The one-dimensional exponential model of H₂

Two electrons on a continuous line repel by w(r) = exp(−r/3), in atomic units. Fixed nuclei of charges 1 and 1 at x = −0.75 and 0.75 attract each with v(x) = −exp(−|x + 0.75|/3) − exp(−|x − 0.75|/3). E is the lowest singlet, and E′ the lowest triplet. Nuclear repulsion is not included.

Bounds, including those on v, orbital energies and Onsager's cost, are rounded outwards (lower ones down, upper ones up). Gaps and the percentage recovered come from the printed numbers.

Cutting the line at ±11 with Neumann conditions can only lower E, and v ≥ −0.053 outside. With one or two electrons out there, their repulsion dropped and the rest bounded as below, the energy is at least −1.344 − 0.053 = −1.397 or −2 × 0.053 = −0.106. So a lower bound for |x| < 11 holds on the whole line, up to −1.397.

At the nuclei, v(0.75) = −exp(−0.5) − 1 = −1.607. Inside the cuts, orbitals 1 to 7 have energies of at least −1.344, −0.871, −0.533, −0.326, −0.174, −0.092, −0.027. Dropping w gives E ≥ −2 × 1.344 = −2.688.

Onsager: w is positive definite, so the two electrons with countercharges 0.8 and 0.8 at −0.75 and 0.75 have energy ≥ 0, self-terms included. In place of their repulsion, v becomes −0.2 exp(−|x + 0.75|/3) − 0.2 exp(−|x − 0.75|/3), at a cost of ½(2 + 0.8² + 0.8²)w(0) + 0.64w(1.5) ≤ 2.029. The new levels inside the cuts give E ≥ −2 × 0.218 − 2.029 = −2.465, recovering 33% of w's effect (about 0.671).

A preliminary trial state gives E ≤ −2.01. Bazley's inequality w ≥ P[P(w + c)⁻¹P]⁻¹P − c holds for any projection P and shift c > 0. If P keeps the orbital products with energy under the cutoff −2.01 + c, all others stay at or above −2.01, and a finite matrix gives the bound. For the orbitals (1,1) alone, ⟨w⟩ ≈ 0.709 would become 1/1.154 − 0.2 ≈ 0.667 at c = 0.2. The cutoff −1.81 keeps (1,1), (1,2) and (1,3), where 1/(w + 0.2) ≈ [[1.154, 0, −0.182], [0, 1.217, 0], [−0.182, 0, 1.734]]. From unrounded entries and orbital energies, H becomes [[−2.006, 0, 0.092], [0, −1.592, 0], [0.092, 0, −1.490]], which gives −2.022. The best trial state's main configurations in the first eight orbitals have these uncertified weights.
orbitals | energy | in that matrix's lowest state | in the best trial state (hard-wall orbitals)
(1,1) | −2 × 1.344 = −2.688 | 0.9707 | 0.9444
(1,3) | −1.344 − 0.533 = −1.877 | 0.0293 | 0.0327
(2,2) | −2 × 0.871 = −1.742 | left out | 0.0210
(1,5) | −1.344 − 0.174 = −1.518 | left out | 0.0008
(2,4) | −0.871 − 0.326 = −1.197 | left out | 0.0004
(1,7) | −1.344 − 0.027 = −1.371 | left out | 0.0002
all others | – | under 0.0005 | 0.0005

Rayleigh–Ritz with walls at ±11 gives upper bounds, and gaps are relative to w's effect, 0.671.
c | cutoff | Neumann states | lower | upper | gap | time
0.2 | −1.81 | 3 | −2.022 | −1.996 | 3.9% | 40 ms
0.7 | −1.31 | 9 | −2.0181 | −2.0151 | 0.45% | 40 ms
1.5 | −0.51 | 27 | −2.01725 | −2.01640 | 0.13% | 50 ms
3 | 0.99 | 91 | −2.01700 | −2.01673 | 0.040% | 70 ms
10 | 7.99 | 375 | −2.016895 | −2.016873 | 0.0033% | 0.26 s
30 | 27.99 | 1165 | −2.0168882 | −2.0168847 | 0.00052% | 3.9 s
At the fixed cutoff 7.99, c = 0.5 gives −2.0170448, c = 5 gives −2.0169117, c = 10 gives −2.0168946 and c = 11 gives only the omitted states' 7.99 − 11 = −3.01. Altogether −2.0168882 ≤ E ≤ −2.0168847.

The same method encloses the other state.
state | bound without w (inside the cuts) | main orbitals and weight | lower | upper | minus E
lowest triplet | −2.215 | (1,2), 95% | −1.7727702 | −1.7727667 | [0.2441145, 0.2441215]

Moving the two nuclei gives:
distance | nuclear repulsion | that plus E | E′ − E
0.5 | w(0.5) = 0.8465 | [−1.31739, −1.31737] | [0.33973, 0.33978]
1 | w(1) = 0.7165 | [−1.38540, −1.38538] | [0.29922, 0.29925]
1.5 | w(1.5) = 0.60653066 | [−1.4103576, −1.4103540] | [0.2441145, 0.2441215]
2 | w(2) = 0.5134 | [−1.40918, −1.40916] | [0.18506, 0.18509]
3 | w(3) = 0.3679 | [−1.37573, −1.37571] | [0.08474, 0.08477]
So along this path the total has a local minimum between 1 and 2.